Ising model on the two-sublattice bcc lattice, with J₁, W and h

The infinite two-sublattice bcc lattice consists of the integer points (x, y, z) with all three coordinates even (type A) or all odd (type B), with metric R² = x² + y² + z². Each site has a spin σ = ±1, and H = Σ J σᵢσⱼ + Σ W σᵢσⱼσₖ − Σ h σᵢ, counting each pair once, with couplings labelled by symmetry class. W acts on every image of the triangle (0,0,0), (2,0,0), (1,1,1) (6 per site).

class | R² | example | pairs per site
1 | 3 | (0,0,0) to (1,1,1), A–B | 4

Bound the ground-state energy per site, E₀, for (J₁, W, h) = (−4, 2, 11), (−3, 1, 7) and (−3, 1, 3).

With spatial averages M = ⟨σ⟩, C = ⟨σᵢσⱼ⟩ and T = ⟨σᵢσⱼσₖ⟩, the energy per site is E = 4J₁C₁ + 6WT − (1/2)hM_A − (1/2)hM_B. An inequality that holds in every state of a small cluster can be averaged over all the cluster's symmetry images. That makes it a linear constraint on these moments in any configuration, periodic or not. Below, a, b, c, … are the values on a cluster's sites, in order, and brackets give the classes of their pairs. Each step adds a constraint that the last optimum violates, and minimizes E again. The steps were picked from a wider search, with the final certificate known.

For (−4, 2, 11), E = −(11/2)M_A − (11/2)M_B − 16C₁ + 12T. Term by term, E ≥ −39 at the moments (M_A, M_B, C₁, T) = (1, 1, 1, −1).
On the triangle a (0,0,0), b (2,0,0), c (1,1,1) [types AAB], add these lines, whose means follow the arrows:
  −(a + b) → −2M_A
  −(ac + bc) → −2C₁
  2abc → 2T
Over 2³ states the least sum is −2, so L₁ = 1 − M_A − C₁ + T ≥ 0. It was −2 at the last optimum; now linear programming gives E ≥ −28 at (−1, 1, 1, −1).
On (0,0,0), (1,1,1) [types AB; in class 1], L₂ = ⟨(1+a)(1−b)⟩ = 1 + M_A − M_B − C₁ ≥ 0. It was −2; now E ≥ −35/2 at (0, 1, 0, −1).
The certificate is E + 35/2 = (43/4)L₁ + (21/4)L₂ + (1/4)(1 − M_B) + (5/4)(1 + T), in which no term is negative. From above, a search of periodic cells suggests σ = −1 only where x + y + z ≡ 0 mod 4 (4-site cell). Per cell 8 of 16 pairs are antiparallel, which matches the optimum, so E₀ = −35/2.
Relative to the ordering energy (a uniformly random configuration’s energy minus this one’s), 35/2, the gap went 123%, 60%, 0, and dropping one constraint reopens it to 123% (L₁) or 60% (L₂). For general couplings the multipliers are (h − 8J₁)/4 on L₁, (−8J₁ − h)/4 on L₂, (8J₁ + 3h)/4 on (1 − M_B) and (8J₁ + 24W − h)/4 on (1 + T). Varying h alone, the proof holds for 32/3 ≤ h ≤ 16. Below 32/3 the structure is beaten by σ = −1 everywhere, with moments (−1, −1, 1, −1). Above 16 it is beaten by σ = +1 everywhere, with moments (1, 1, 1, 1).

For (−3, 1, 7), E = −(7/2)M_A − (7/2)M_B − 12C₁ + 6T. With L₁ and L₂, E ≥ −13 at (1, 1, 1, 1).
The certificate is E + 13 = 6L₁ + (5/2)L₂ + (1 − M_B) + (7/2)(1 − C₁). Take σ = +1 everywhere. Per cell 0 of 8 pairs are antiparallel, which matches the optimum, so E₀ = −13.
Relative to the ordering energy, 13, dropping one constraint reopens the gap to 92% (L₁) or 38% (L₂). As M_A = 1 + L₂ − (1 − M_B) − (1 − C₁), and M_A ≤ 1 always, any configuration within ε of E₀ has 1 − ε ≤ M_A ≤ 1.

For (−3, 1, 3), E = −(3/2)M_A − (3/2)M_B − 12C₁ + 6T. With L₁ and L₂, E ≥ −15 at (−1, −1, 1, −1).
The certificate is E + 15 = 3L₁ + (3/2)L₂ + (15/2)(1 − C₁) + 3(1 + T). Take σ = −1 everywhere. Per cell 0 of 8 pairs are antiparallel, which matches the optimum, so E₀ = −15.
Relative to the ordering energy, 15, dropping one constraint reopens the gap to 40% (L₁) or 20% (L₂). For general couplings the multipliers are h on L₁, h/2 on L₂, (−8J₁ − 3h)/2 on (1 − C₁) and 6W − h on (1 + T). Varying W alone, the proof holds for W ≥ 1/2. Below 1/2 the structure is beaten by σ = +1 everywhere, with moments (1, 1, 1, 1).

The searches whose results were kept took under 0.01 s, with candidate clusters and inequalities already listed.